Ground-state bootstrap of a star of quartic oscillators

On the whole of ℝ⁴, with ħ = 1, H = ½(p_x² + p_y² + p_z² + p_w²) + V and
  V = (x² + y² + z² + w²) + 0.25(x⁴ + y⁴ + z⁴ + w⁴) + 0.5(x²w² + x²z²) + 0.25(x − y)⁴.
Bound the ground energy E₀ on both sides.

Bounds, including derived ones, are rounded outwards (lower ones down, upper ones up). Widths and growth factors come from the printed numbers, and keep two significant digits.

Expanded, V = 0.5x⁴ − x³y + 1.5x²y² + 0.5x²z² + 0.5x²w² − xy³ + 0.5y⁴ + 0.25z⁴ + 0.25w⁴ + x² + y² + z² + w². The ground state is invariant under w → −w, z → −z, (x, y) → (−x, −y) and (z, w) → (w, z). The partial derivatives of V are
  V_x = 2x³ − 3x²y + 3xy² + xz² + xw² − y³ + 2x
  V_y = −x³ + 3x²y − 3xy² + 2y³ + 2y
  V_z = x²z + z³ + 2z
  V_w = x²w + w³ + 2w
Stationarity, ⟨[H, O]⟩ = 0, gives
  O = xp_x: ⟨p_x²⟩ = 2⟨x⁴⟩ − 3⟨x³y⟩ + 3⟨x²y²⟩ + ⟨x²z²⟩ + ⟨x²w²⟩ − ⟨xy³⟩ + 2⟨x²⟩
  O = yp_y: ⟨p_y²⟩ = −⟨x³y⟩ + 3⟨x²y²⟩ − 3⟨xy³⟩ + 2⟨y⁴⟩ + 2⟨y²⟩
  O = zp_z: ⟨p_z²⟩ = ⟨x²z²⟩ + ⟨z⁴⟩ + 2⟨z²⟩
  O = xp_y − yp_x: −⟨x⁴⟩ + ⟨x³y⟩ − ⟨xy³⟩ − ⟨xyz²⟩ − ⟨xyw²⟩ + ⟨y⁴⟩ = 0
So E₀ = ⟨ε⟩, with ε = 1.5x⁴ − 3x³y + 4.5x²y² + 1.5x²z² + 1.5x²w² − 3xy³ + 1.5y⁴ + 0.75z⁴ + 0.75w⁴ + 2x² + 2y² + 2z² + 2w².

Every state has ⟨O†O⟩ ≥ 0, and the ground state also has ⟨O†[H, O]⟩ ≥ 0, as O cannot lower its energy. For O = ∂_x + W, with a polynomial W, these are ⟨P⟩ ≥ 0 and ⟨N⟩ ≥ 0, where
  P = xV_x + W² − W_x, N = ½V_xx − 2WV_x + 0.5|∇W|², and likewise in the other variables.

From below:
  O = ∂_x + 1.8x − 0.2y: P₁ = 2x⁴ − 3x³y + 3x²y² + x²z² + x²w² − xy³ + 5.24x² − 0.72xy + 0.04y² − 1.8
  O = ∂_y − 0.2x + 1.7y: P₂ = −x³y + 3x²y² − 3xy³ + 2y⁴ + 0.04x² − 0.68xy + 4.89y² − 1.7
  O = ∂_z + 1.6z: P₃ = x²z² + z⁴ + 4.56z² − 1.6
  O = ∂_w + 1.6w: P₄ = x²w² + w⁴ + 4.56w² − 1.6
  ε − 0.5P₁ − 0.5P₂ − 0.5P₃ − 0.5P₄ = 0.5x⁴ − x³y + 1.5x²y² + 0.5x²z² + 0.5x²w² − xy³ + 0.5y⁴ + 0.25z⁴ + 0.25w⁴ − 0.64x² + 0.7xy − 0.465y² − 0.28z² − 0.28w² + 3.35
This equals 3.06 + 0.14x²z² + 0.14x²w² + vᵀGv, where the positive pivots of G's Gaussian elimination show that it is a sum of squares:
  v = (w², z², y², xy, x², 1), G = [0.25, 0, 0, 0, 0.18, −0.14; 0, 0.25, 0, 0, 0.18, −0.14; 0, 0, 0.5, −0.5, 0.12, −0.2325; 0, 0, −0.5, 1.26, −0.5, 0.35; 0.18, 0.18, 0.12, −0.5, 0.5, −0.32; −0.14, −0.14, −0.2325, 0.35, −0.32, 0.29], pivots ≈ 0.25, 0.25, 0.50, 0.76, 0.022, 0.0062
Hence E₀ ≥ 3.06.

From above:
  O = ∂_x + 2.4x − 0.1y: N₅ = −9.6x⁴ + 14.8x³y − 15x²y² − 4.8x²z² − 4.8x²w² + 5.4xy³ + 0.2xyz² + 0.2xyw² − 0.2y⁴ − 6.6x² − 2.6xy + 1.5y² + 0.5z² + 0.5w² + 3.885
  O = ∂_y − 0.1x + 2.2y: N₆ = −0.2x⁴ + 5x³y − 13.8x²y² + 13.6xy³ − 8.8y⁴ + 1.5x² − 2.6xy − 5.8y² + 3.425
  O = ∂_z + 1.9z: N₇ = −3.8x²z² − 3.8z⁴ + 0.5x² − 6.1z² + 2.805
  O = ∂_w + 1.9w: N₈ = −3.8x²w² − 3.8w⁴ + 0.5x² − 6.1w² + 2.805
  −ε − 0.23N₅ − 0.25N₆ − 0.29N₇ − 0.29N₈ = 0.758x⁴ − 1.654x³y + 2.4x²y² + 0.706x²z² + 0.706x²w² − 1.642xy³ − 0.046xyz² − 0.046xyw² + 0.746y⁴ + 0.352z⁴ + 0.352w⁴ − 1.147x² + 1.248xy − 0.895y² − 0.346z² − 0.346w² − 3.3767
This equals −3.85 + 0.2x²z² + Σ vᵀGv:
  v = (w², z², y², xy, x², 1), G = [0.352, 0, −0.016, −0.118, 0.183, −0.173; 0, 0.352, 0, −0.023, 0.253, −0.173; −0.016, 0, 0.746, −0.821, 0.55, −0.4475; −0.118, −0.023, −0.821, 1.3, −0.827, 0.624; 0.183, 0.253, 0.55, −0.827, 0.758, −0.5735; −0.173, −0.173, −0.4475, 0.624, −0.5735, 0.4733], pivots ≈ 0.35, 0.35, 0.75, 0.34, 0.013, 0.018
  v = (yw, xw), G = [0.032, 0.095; 0.095, 0.34], pivots ≈ 0.032, 0.058
Hence E₀ ≤ 3.85.

Give weight 1 to x, y, z and w and weight 2 to each momentum. Both conditions, for all O up to a total weight, and stationarity, for products of two such O, form a semidefinite program in the moments. Its least and greatest ⟨H⟩ bound E₀, and its duals are checked exactly. The width between the bounds is relative to the zero-point energy, E₀ − min V ≈ 3.38.

constraints | free moments | lower | upper | width | seconds
⟨V⟩ with position moments only | 14 | 0 | none | — | 0.04
weight 2, without ⟨O†[H, O]⟩ ≥ 0 | 13 | 3.10 | none | — | 0.08
weight 2 (19 operators) | 13 | 3.10 | 3.79 | 0.20 | 0.1
weight 3 (55 operators) | 38 | 3.38078 | 3.397 | 0.0048 | 0.4
weight 4 (140 operators) | 88 | 3.3816255 | 3.381720 | 2.8×10⁻⁵ | 2
weight 5 (316 operators) | 197 | 3.38162799 | 3.38162806 | 2.1×10⁻⁸ | 25

Trial states give E₀ ≤ 3.411 (Hartree product) and E₀ ≤ 3.38162801 (15 oscillator states a variable). The bootstrap's upper bound passes the first at weight 3.

With constraints left out at weight 3, each bound's distance from the opposite end of the best interval, [3.38162799, 3.38162801], grows by the factor in brackets:

restriction | lower | upper
no O above weight 2 mixes variables | 3.310 (×84) | 3.50 (×7.7)
no O above weight 2 mixes three variables | 3.38077 (×1.0) | 3.397 (×1.0)
⟨O†[H, O]⟩ ≥ 0 only to weight 2, stationarity kept | 3.10 (×330) | 3.79 (×27)
⟨O†O⟩ only to weight 2 | 3.10 (×330) | 3.79 (×27)
no O of weight 3 acts on y | 3.321 (×71) | 3.51 (×8.4)

The same constraints bound other means. The further columns are uncertified.

mean of | certified at weight 3 | a loose optimum at weight 2, without ⟨O†[H, O]⟩ ≥ 0 | Hartree product state
x² | [0.2418, 0.2451] | 0.28 | 0.23
y² | [0.2574, 0.2610] | 0.29 | 0.25
z² | [0.2841, 0.2865] | 0.32 | 0.29
xy | [0.0354, 0.0386] | 0.026 | 0 within 10⁻⁴
z²w² | [0.0807, 0.0871] | 0.15 | 0.082
y²w² | [0.0731, 0.0787] | 0.13 | 0.071
x⁴ | [0.1722, 0.1805] | 0.23 | 0.16
p_x² | [1.0497, 1.0588] | 0.91 | 1.08

The covariance of x and y is in [0.0354, 0.0386], so they are correlated. The variance of z is at least 0.284, so the dipole sum rule makes its polarizability at least 4 × 0.284² ≥ 0.322. The harmonic approximation min V + ½Σω, with min V ≈ 0 and ω ≈ 1.41, 1.41, 1.41, 1.41, gives 2.82, which is provably too low.